The Neumann gap of a polyomino of 18 squares

· · · A B · · ·
· · C D E F · ·
· · G H I J · ·
K L M N O P Q R

With ∂ψ/∂n = 0 on the boundary of these 18 unit squares, the continuum −∇² has λ₁ = 0. Bound λ₂. Where does the comparison with a graph lose?

Bounds are rounded outwards (lower ones down, upper ones up). Widths come from the printed bounds.

Let m be the mean of ψ on a square. Over adjacent pairs, Σ(m − m′)² ≤ ∫|∇ψ|², and the variance within the squares is at most ∫|∇ψ|²/π². Adding the variances between and within them gives 1/λ₂ ≤ 1/a + 1/π², where a is the gap of the squares' graph Laplacian.

Dropping BE, CG, EI, FJ, MN, NO and OP leaves a tree. Join every pair of squares by its path. By Cauchy–Schwarz, 18/a is at most the largest total length of the paths through one link.

link | smaller side | sizes | each side's summed distances to it | total length
HI | IJOPQR | 6, 12 | 11, 24 | 6×12 + 12×11 + 6×24 = 348
DH | ABCDEF | 6, 12 | 7, 28 | 6×12 + 12×7 + 6×28 = 324
IJ | JPQR | 4, 14 | 6, 37 | 4×14 + 14×6 + 4×37 = 288
GH | GKLM | 4, 14 | 6, 31 | 4×14 + 14×6 + 4×31 = 264
JP | PQR | 3, 15 | 3, 51 | 3×15 + 15×3 + 3×51 = 243
GM | KLM | 3, 15 | 3, 45 | 3×15 + 15×3 + 3×45 = 225
PQ | QR | 2, 16 | 1, 66 | 2×16 + 16×1 + 2×66 = 180
LM | KL | 2, 16 | 1, 60 | 2×16 + 16×1 + 2×60 = 168
AD | AB | 2, 16 | 1, 44 | 2×16 + 16×1 + 2×44 = 136
DE | EF | 2, 16 | 1, 44 | 2×16 + 16×1 + 2×44 = 136
QR | R | 1, 17 | 0, 82 | 17 + 82 = 99
KL | K | 1, 17 | 0, 76 | 17 + 76 = 93
AB | B | 1, 17 | 0, 60 | 17 + 60 = 77
EF | F | 1, 17 | 0, 60 | 17 + 60 = 77
CD | C | 1, 17 | 0, 46 | 17 + 46 = 63
IO | O | 1, 17 | 0, 46 | 17 + 46 = 63
HN | N | 1, 17 | 0, 40 | 17 + 40 = 57

So a ≥ 3/58 and λ₂ ≥ 0.0514. The full Laplacian has the diagonal (2, 2, 2, 4, 4, 2, 3, 4, 4, 3, 1, 2, 3, 3, 3, 3, 2, 1). With 0.208 taken off it, the pivots are 1.79, 1.23, 1.79, 2.42, 2.11, 1.32, 2.03, 2.24, 2.08, 0.797, 0.792, 0.529, −0.352, 12.4, 2.95, 1.89, 1.26, 0.00084. Only M's is negative, so a > 0.208 and λ₂ ≥ 0.203. From above, try a bilinear ψ with these corner values:

  ·   ·   ·   1   0  −1   ·   ·   ·
  ·   ·   4   2   0  −2  −4   ·   ·
  ·   ·   6   4   0  −4  −6   ·   ·
 24  21  12   6   0  −6 −12 −21 −24
 24  21  15   7   0  −7 −15 −21 −24

Summed from A to R, ∫|∇ψ|² = (16 + 16 + 48 + 64 + 64 + 48 + 208 + 160 + 160 + 208 + 54 + 360 + 322 + 256 + 256 + 322 + 360 + 54)/6 = 496, ∫ψ² = (28 + 28 + 600 + 112 + 112 + 600 + 1864 + 304 + 304 + 1864 + 18252 + 10890 + 3760 + 508 + 508 + 3760 + 10890 + 18252)/36 = 6053/3 and ∫ψ = 0. Without its mean, ψ gives λ₂ ≤ 0.246. On triangles of diameter h, Crouzeix–Raviart elements with Liu's correction, and conforming linear ones, give these lower and upper bounds:

h | edges | lower | upper | width/upper | time
1 | 120 | 0.216 | 0.247 | 13% | 8 ms
1/2 | 456 | 0.225 | 0.237 | 5.1% | 20 ms
1/4 | 1776 | 0.2285 | 0.2328 | 1.8% | 30 ms
1/8 | 7008 | 0.2297 | 0.2315 | 0.78% | 0.2 s (also bounding λ₃ to λ₆)

Test each step on an accurate normalized trial state, of energy 0.2306 (uncertified). Its Σ(m − m′)² is 0.206, which is 89% of that energy. Its means carry 98.2% of the norm, and their Rayleigh quotient on the graph is 0.210, against a ≈ 0.208. The largest jumps in m are 0.17 at LM, 0.17 at PQ, 0.15 at MN and 0.15 at OP.